The Hartree–Fock weight in 3-chlorophenol, from energy moments

3-Chlorophenol, C₆H₅ClO, is the planar ring C(OH)–CH–C(Cl)–CH–CH–CH, numbered 1 to 6 in that order, with O7 on C1 and Cl8 on C3. The ring atoms lie on a circle in the yz plane, with z pointing from its centre to C1 and numbers increasing from +z towards +y, and outside bonds are radial (120° angles within substituents, O–H turned towards the next ring atom). It has C1–C2 = 1.41, C2–C3 = 1.40, C3–C4 = 1.40, C4–C5 = 1.40, C5–C6 = 1.40, C6–C1 = 1.40, C1–O7 = 1.35, C3–Cl8 = 1.75, O–H = 0.97 and C–H = 1.09 Å. Ĥ is the Coulomb Hamiltonian of 10 π electrons (56 more are frozen) in 8 orbitals: π₁² π₂² π₃² π₄² π₅² of Hartree–Fock (RHF) in cc-pVDZ, and the 3 virtual π combinations closest to the STO-3G space. Its rounded integrals define a finite-basis problem, not the continuum one. Energies are in mEh, with totals counted from E(RHF) = −764.502 Eh. The Fock levels are π₁ −600 (60% on O7), π₂ −528 (38% on Cl8), π₃ −456 (47% on Cl8), π₄ −344 (35% on C2), π₅ −320 (31% on C4), π₆ 216 (28% on C3), π₇ 231 (35% on C1) and π₈ 446 (18% each on C1 and C6). Percentages are uncertified weights of orbitals on atoms and, below, of vectors in excitations i → a of the RHF determinant (only the largest are listed).

ψ is the lowest of 1176 ¹A′ states (in Cs), with energy E₀. Bound w = |⟨Φ|ψ⟩|², for the RHF determinant Φ, from its Lanczos coefficients a_k (diagonal) and b_k, which encode its energy moments, and a sharp floor under the second level. Bounds are rounded outwards. Widths are taken from the printed bounds; other table entries, intermediate steps and diagnostics use unrounded values.

As exceptions, (V/D)², the share of the variance and the share of the slack come from the printed numbers.

The second ¹A′ level (42% π₅ → π₆), rounded down, is β = 169. A verified Cholesky factorization of Ĥ − β plus a rank-one term proves that only ψ lies below it (this step needs the whole matrix, and is not timed below). So w is Φ's whole weight below 169. These are the heaviest excitations in ψ, each with the norm V and mean energy D of its part of ĤΦ, and the first-order weight (V/D)² (all uncertified):
excitation | coupling V | energy D | (V/D)² | weight in ψ
π₄ π₅ → π₆ π₇ | 88 | 753 | 0.014 | 0.018
π₄² → π₆² | 72 | 667 | 0.012 | 0.013
π₅² → π₇² | 70 | 654 | 0.011 | 0.012
π₃ π₄ → π₆ π₈ | 48 | 1171 | 0.0017 | 0.0042
π₃ π₅ → π₇ π₈ | 48 | 1165 | 0.0017 | 0.0042

Their V² make up 43% of the variance, b₁² = 227.64². With a₁ = 0, Cantelli's inequality gives w ≥ 169²/(169² + 227.64²) ≈ 0.355. Next, a₂ = 869.77, so the Ritz values are 434.885 ∓ √(434.885² + 227.64²) = −55.98 and 925.75. As E₀ is below the first, averaging (Ĥ − 925.75)² in Φ gives w ≤ (227.64² + 925.75²)/981.73² ≈ 0.943 (Gauss). For the other side, the pivots of the Lanczos matrix minus β start from d₁ = −169, with d₂ = 869.77 − 169 + 227.64²/169 = 1007.4. Closing the chain with a* = β + b₂²/d₂ = 169 + 409.46²/1007.4 = 335.4 makes β an eigenvalue, with the levels −91.2, 169 and 1127.4 (Gauss–Radau) and the lowest eigenvector (1, −0.4008, 0.3846). No spectrum with these moments has less weight below β (Chebyshev–Markov–Stieltjes), so w ≥ 1/(1 + 0.4008² + 0.3846²) ≈ 0.764.

Repeating this for 9 steps (15 ms to find a_k and b_k), the lowest levels also enclose E₀ (Lehmann, Ritz). The last column uses the uncertified w = 0.90820:
k | a_k | b_k | d_k | a* | E₀ ≥ | E₀ ≤ | w ≥ | w ≤ | width/(1 − w)
1 | 0 | 228 | −169 | −138 | −306.7 | 0 | 0.355 | 1 | 7.0
2 | 870 | 409 | 1007 | 335 | −91.3 | −55.9 | 0.764 | 0.943 | 1.9
3 | 1265 | 647 | 930 | 619 | −72.7 | −64.1 | 0.861 | 0.920 | 0.64
4 | 1789 | 713 | 1169 | 604 | −68.1 | −66.0 | 0.894 | 0.912 | 0.20
5 | 1912 | 800 | 1309 | 658 | −66.95 | −66.48 | 0.9043 | 0.9091 | 0.052
6 | 2518 | 966 | 1861 | 671 | −66.649 | −66.552 | 0.9074 | 0.9085 | 0.012
7 | 2132 | 1209 | 1461 | 1170 | −66.604 | −66.569 | 0.90792 | 0.90836 | 0.0048
8 | 2481 | 1248 | 1311 | 1358 | −66.592 | −66.577 | 0.90807 | 0.90828 | 0.0023
9 | 2563 | 1049 | 1205 | 1081 | −66.5869 | −66.5816 | 0.908140 | 0.908224 | 0.00092

At k = 3, 80% of the slack is in the lower bound, whose spectrum puts 0.085 at 169. The true second level has 6.8×10⁻⁸, and the heaviest excited levels have 0.044 at 472 (18% π₄ π₅ → π₆ π₇), 0.0042 at 480 (39% π₂ → π₇) and 0.0038 at 920 (27% π₃ π₄ → π₆ π₈), uncertified. Lowering β to 51 or −19 would leave w ≥ 0.744 or 0.376. Knowing E₀ = −66.58 would give Eckart's w ≥ 169/235.58 ≈ 0.717, and Gordon's w ≤ 1/(1 + (66.58/227.64)²) ≈ 0.922, and then [0.881, 0.911] at k = 2, [0.9019, 0.9087] at k = 3 and [0.9068, 0.9084] at k = 4.